Rotating before bounding: a compass model in a field on an open chain of three sites

Each site has a spin ½ with Pauli matrices X, Y, Z, and a string is a product of these. Enclose the lowest eigenvalue E₀ of
  (a) H = −Z₁Z₂ − X₂X₃ − Y₁ − Y₂ − Y₃
  (b) H = −2X₁X₂ − 2Z₂Z₃ − Z₁ − 2Z₂ − Z₃
  (c) H = −3Z₁Z₂ − 3X₂X₃ − 2X₁ − X₂ − 2X₃

Bounds, including intermediate ones, are rounded outwards (lower ones down, upper ones up). Percentages come from the rounded numbers as printed.

(a) A sum Σ aP of mutually anticommuting strings squares to Σ a², so it is at least −√(Σ a²). Splitting the terms into such groups,
  −Z₁Z₂ − Y₂ − X₂X₃ ≥ −√(1 + 1 + 1) = −√3
  −Y₁ − Y₃ ≥ −2 (term by term)
and E₀ ≥ −2 − √3 ≥ −3.7321.

A unitary U = exp(iθG/2) keeps the spectrum but changes this bound, so G and θ can be chosen to improve it. A string P that anticommutes with G becomes U†PU = cP + i·sPG, where c = cos θ and s = sin θ. G = X₁Z₂ with c = 0.6, s = −0.8 sends
  −Z₁Z₂ → −0.6Z₁Z₂ − 0.8Y₁, −X₂X₃ → −0.6X₂X₃ + 0.8X₁Y₂X₃, −Y₁ → −0.6Y₁ + 0.8Z₁Z₂, −Y₂ → −0.6Y₂ − 0.8X₁X₂
and gives H′ = 0.2Z₁Z₂ − 1.4Y₁ − 0.6X₂X₃ + 0.8X₁Y₂X₃ − 0.6Y₂ − 0.8X₁X₂ − Y₃.
G = X₂Z₃ with c = 0.6, s = −0.8 sends
  0.2Z₁Z₂ → 0.12Z₁Z₂ + 0.16Z₁Y₂Z₃, −0.6X₂X₃ → −0.36X₂X₃ + 0.48Y₃, −0.6Y₂ → −0.36Y₂ + 0.48Z₂Z₃, −Y₃ → −0.6Y₃ − 0.8X₂X₃
and gives H″ = 0.12Z₁Z₂ + 0.16Z₁Y₂Z₃ − 1.4Y₁ − 1.16X₂X₃ − 0.12Y₃ + 0.8X₁Y₂X₃ − 0.36Y₂ + 0.48Z₂Z₃ − 0.8X₁X₂.
G = X₁Z₂ with c = 0.96, s = −0.28 sends
  0.12Z₁Z₂ → 0.1152Z₁Z₂ + 0.0336Y₁, −1.4Y₁ → −1.344Y₁ + 0.392Z₁Z₂, −1.16X₂X₃ → −1.1136X₂X₃ + 0.3248X₁Y₂X₃, 0.8X₁Y₂X₃ → 0.768X₁Y₂X₃ + 0.224X₂X₃, −0.36Y₂ → −0.3456Y₂ − 0.1008X₁X₂, −0.8X₁X₂ → −0.768X₁X₂ + 0.224Y₂
and gives H‴ = 0.5072Z₁Z₂ − 1.3104Y₁ + 0.16Z₁Y₂Z₃ − 0.8896X₂X₃ + 1.0928X₁Y₂X₃ − 0.12Y₃ − 0.1216Y₂ − 0.8688X₁X₂ + 0.48Z₂Z₃.

Grouping again,
  −1.3104Y₁ − 0.8688X₁X₂ + 1.0928X₁Y₂X₃ ≥ −1.915
  0.5072Z₁Z₂ − 0.1216Y₂ − 0.8896X₂X₃ ≥ −1.032
  0.48Z₂Z₃ + 0.16Z₁Y₂Z₃ − 0.12Y₃ ≥ −0.52
so E₀ ≥ −3.467.

For an upper bound, use the original H and take the state (unnormalized, with Z = 1 on ↑):
  −2i|↑↑↑⟩ + 3|↑↑↓⟩ + 2|↑↓↑⟩ + i|↑↓↓⟩ + |↓↑↑⟩ + 2i|↓↑↓⟩ + 3i|↓↓↑⟩ − 2|↓↓↓⟩ on sites 1, 2 and 3, with ⟨Y₁⟩ = ⟨Y₃⟩ = 8/9, ⟨Y₂⟩ = 7/9, ⟨Z₁Z₂⟩ = ⟨X₂X₃⟩ = 4/9
This gives ⟨H⟩ = −4/9 − 4/9 − 8/9 − 7/9 − 8/9 = −31/9 ≤ −3.4444.

Hence −3.467 ≤ E₀ ≤ −3.4444, a gap of 0.66% of the trial energy's depth below the spectrum's mean (at 0). Numerically (uncertified) E₀ ≈ −3.4495, so the lower bound has 77% of the slack.

(b) Grouping the terms,
  −2X₁X₂ − 2Z₂ ≥ −√(4 + 4) = −2√2
  −Z₁ − Z₃ − 2Z₂Z₃ ≥ −4 (term by term)
and E₀ ≥ −4 − 2√2 ≥ −6.8285.

G = X₁Y₂ with c = 0.6, s = −0.8 sends
  −2X₁X₂ → −1.2X₁X₂ − 1.6Z₂, −2Z₂Z₃ → −1.2Z₂Z₃ + 1.6X₁X₂Z₃, −Z₁ → −0.6Z₁ − 0.8Y₁Y₂, −2Z₂ → −1.2Z₂ + 1.6X₁X₂
and gives H′ = 0.4X₁X₂ − 2.8Z₂ − 1.2Z₂Z₃ + 1.6X₁X₂Z₃ − 0.6Z₁ − 0.8Y₁Y₂ − Z₃.

Grouping again,
  −0.6Z₁ + 0.4X₁X₂ ≥ −0.722
  −2.8Z₂ + 1.6X₁X₂Z₃ ≥ −3.225
  −0.8Y₁Y₂ − 1.2Z₂Z₃ ≥ −1.443
  −Z₃ ≥ −1
so E₀ ≥ −6.39.

For an upper bound, use the original H and take the state:
  5|↑↑↑⟩ + |↓↓↑⟩ on sites 1, 2 and 3, with ⟨Z₁⟩ = ⟨Z₂⟩ = ⟨Z₂Z₃⟩ = 12/13, ⟨Z₃⟩ = 1, ⟨X₁X₂⟩ = 5/13
This gives ⟨H⟩ = −2·(5/13) − 2·(12/13) − 12/13 − 2·(12/13) − 1 = −83/13 ≤ −6.3846.

Hence −6.39 ≤ E₀ ≤ −6.3846, a gap of 0.085% of the trial energy's depth below the spectrum's mean (at 0). Numerically E₀ ≈ −6.38516, so the lower bound has 90% of the slack.

(c) Grouping the terms,
  −3Z₁Z₂ − 3X₂X₃ ≥ −√(9 + 9) = −3√2
  −2X₁ − X₂ − 2X₃ ≥ −5 (term by term)
and E₀ ≥ −5 − 3√2 ≥ −9.2427.

G = Z₁Y₂X₃ with c = 0.6, s = 0.8 sends
  −3Z₁Z₂ → −1.8Z₁Z₂ − 2.4X₂X₃, −3X₂X₃ → −1.8X₂X₃ + 2.4Z₁Z₂, −2X₁ → −1.2X₁ − 1.6Y₁Y₂X₃, −X₂ → −0.6X₂ + 0.8Z₁Z₂X₃
and gives H′ = 0.6Z₁Z₂ − 4.2X₂X₃ − 1.2X₁ − 1.6Y₁Y₂X₃ − 0.6X₂ + 0.8Z₁Z₂X₃ − 2X₃.

Grouping again,
  −1.2X₁ + 0.8Z₁Z₂X₃ ≥ −1.443
  −0.6X₂ + 0.6Z₁Z₂ ≥ −0.849
  −2X₃ ≥ −2
  −4.2X₂X₃ − 1.6Y₁Y₂X₃ ≥ −4.495
so E₀ ≥ −8.787.

For an upper bound, use the original H and take these blocks side by side:
  5|↑↑⟩ + 3|↑↓⟩ + 3|↓↑⟩ + 5|↓↓⟩ on sites 1 and 2, with ⟨X₁⟩ = ⟨X₂⟩ = 15/17, ⟨Z₁Z₂⟩ = 8/17
  |↑⟩ + |↓⟩ on site 3, with ⟨X₃⟩ = 1
A term's mean is the product of its parts' means in the blocks. This gives ⟨H⟩ = −3·(8/17) − 3·(15/17) − 2·(15/17) − 15/17 − 2 = −148/17 ≤ −8.7058.

Hence −8.787 ≤ E₀ ≤ −8.7058, a gap of 0.93% of the trial energy's depth below the spectrum's mean (at 0). Numerically E₀ ≈ −8.7082, so the lower bound has 97% of the slack.